Can H₇⁶⁺ as a piece of the square lattice hold together at any size?

Nuclei 1–7, each of charge 1, are fixed in the xy plane at (0,0), (0,1), (1,0), (1,1), (1,2), (2,1) and (2,2), in units of a. An electron in ℝ³, at distances r₁, …, r₇ from them, has H = −½Δ − 1/r₁ − … − 1/r₇ in atomic units. Does its ground energy E(a), plus the nuclear repulsion, ever fall below hydrogen's −0.5? If the charges are multiplied by t, below which t* does some size fall under the scaled atom's −0.5t²?

Bounds are rounded outwards (lower ones down, upper ones up), with coefficients of −1/a² rounded up and sizes after "up to" rounded down. The gap comes from the printed bounds.

The point group D₂h makes the sites within {1,7} and {2,3,5,6} equivalent. The repulsion is u/a with u = 8/1 + 6/1.41 + 2/2 + 4/2.24 + 1/2.83, which with exact distances is between 15.3 and 15.4. So H₇⁶⁺ can be bound only where B = a(−0.5 − E) exceeds u.

Large a. For any vector field F, ‖∇ψ + Fψ‖² ≥ 0 shows that E is above the least value of W = potential + ½div F − ½F². Take F radial, of size Z(1 − r²/(0.5a)²), within 0.5a of each nucleus Z, and zero elsewhere. There the other charges Z′, at distances xa, attract by at most Φ/a + Gr/a², with Φ = Σ Z′/x and G = Σ Z′/(x(x − 0.5)). So W ≥ −Z²/2 − Φ/a − Gr/a² + (Z²r²/2 − 2Zr)/(0.5a)². Minimizing over r leaves −Z²/2 − Φ/a − (2 + 0.25G/Z)²/(0.5a²). Outside, W is harmonic, and it jumps up on leaving a sphere, so it is no lower. With exact distances and Φ and G rounded up, E is above the least of these:
site 1: Φ = 2/1 + 1/1.41 + 2/2.24 + 1/2.83 ≈ 3.96 and G = 2/(1×0.5) + 1/(1.41×0.914) + 2/(2.24×1.74) + 1/(2.83×2.33) ≈ 5.45, giving −0.5 − 3.96/a − 22.7/a²;
site 2: Φ = 2/1 + 2/1.41 + 1/2 + 1/2.24 ≈ 4.37 and G = 2/(1×0.5) + 2/(1.41×0.914) + 1/(2×1.5) + 1/(2.24×1.74) ≈ 6.14, giving −0.5 − 4.37/a − 25/a²;
site 4: Φ = 4/1 + 2/1.41 ≈ 5.42 and G = 4/(1×0.5) + 2/(1.41×0.914) ≈ 9.55, giving −0.5 − 5.42/a − 38.6/a².

Small a. E rises with a (Lieb–Simon) from the united atom's −24.5, so B ≤ u up to a = 15.3/24 ≥ 0.63. Birman–Schwinger floors carry that on. They keep 3 shells of Sturmians a site, and overstate the attraction by giving all later shells the next one's strength, 1/4:
E(0.63) ≥ −7.75 covers a ≤ 15.3/7.25, so up to 2.1.
E(2.1) ≥ −3.51 covers a ≤ 15.3/3.01, so up to 5.
From 5 on, the large-a formula gives B ≤ 13.2 ≤ 15.3. So no size of this H₇⁶⁺ is bound. With 1 and 2 shells the steps only get to 2 and 3.8. It takes 2 steps with 3 shells (20 ms) and 2 steps with 4 shells (50 ms).

Charges times t, at size a/t, have t² times the energy and t³ times the repulsion, so t* = sup B/u. (Below it the cluster beats one atom and bare nuclei, though it may still break up in other ways.) The floors below use 14 shells, or where starred Neumann bracketing with a sphere around each nucleus. Between rows E rises, and a²E lies above its chord, being a minimum of functions linear in a. That gives a ceiling on B throughout the stretch from the row before. The last column, from Gaussians, is uncertified.
a | E ≥ | B ≤ | B ≤, throughout | B ≈
0.5 | −8.963 | 4.24 | 4.49 | 4.23
1 | −5.522 | 5.03 | 5.03 | 5.02
1.5 | −4.048 | 5.33 | 5.33 | 5.32
2 | −3.225 | 5.45 | 5.45 | 5.44
2.5 | −2.699 | 5.50 | 5.50 | 5.49
3 | −2.336 | 5.51 | 5.52 | 5.50
4 | −1.873 | 5.50 | 5.54 | 5.47
5 | −1.598 | 5.49 | 5.52 | 5.44
6 | −1.420 | 5.52 | 5.54 | 5.42
8 | −1.211 | 5.69 | 5.71 | 5.42
10 | −1.100 | 6.00 | 6.00 | 5.41
12 | −1.039 | 6.47 | 6.47 | 5.41
15 | −0.9975 | 7.47 | 7.47 | 5.41
20 | −0.8596* | 7.20 | 7.53 | 5.41
Beyond 20, the large-a formula gives B ≤ 7.35. At a = 3 a Sturmian trial function has E ≤ −2.327, so B reaches 5.48. The ceiling 7.53 comes from 15 ≤ a ≤ 20, where B is really about 5.41, so most of the slack there is in the floors. So 5.48/15.4 ≤ t* ≤ 7.53/15.3, or t* is in [0.355, 0.493], a gap of 39% of the lower end.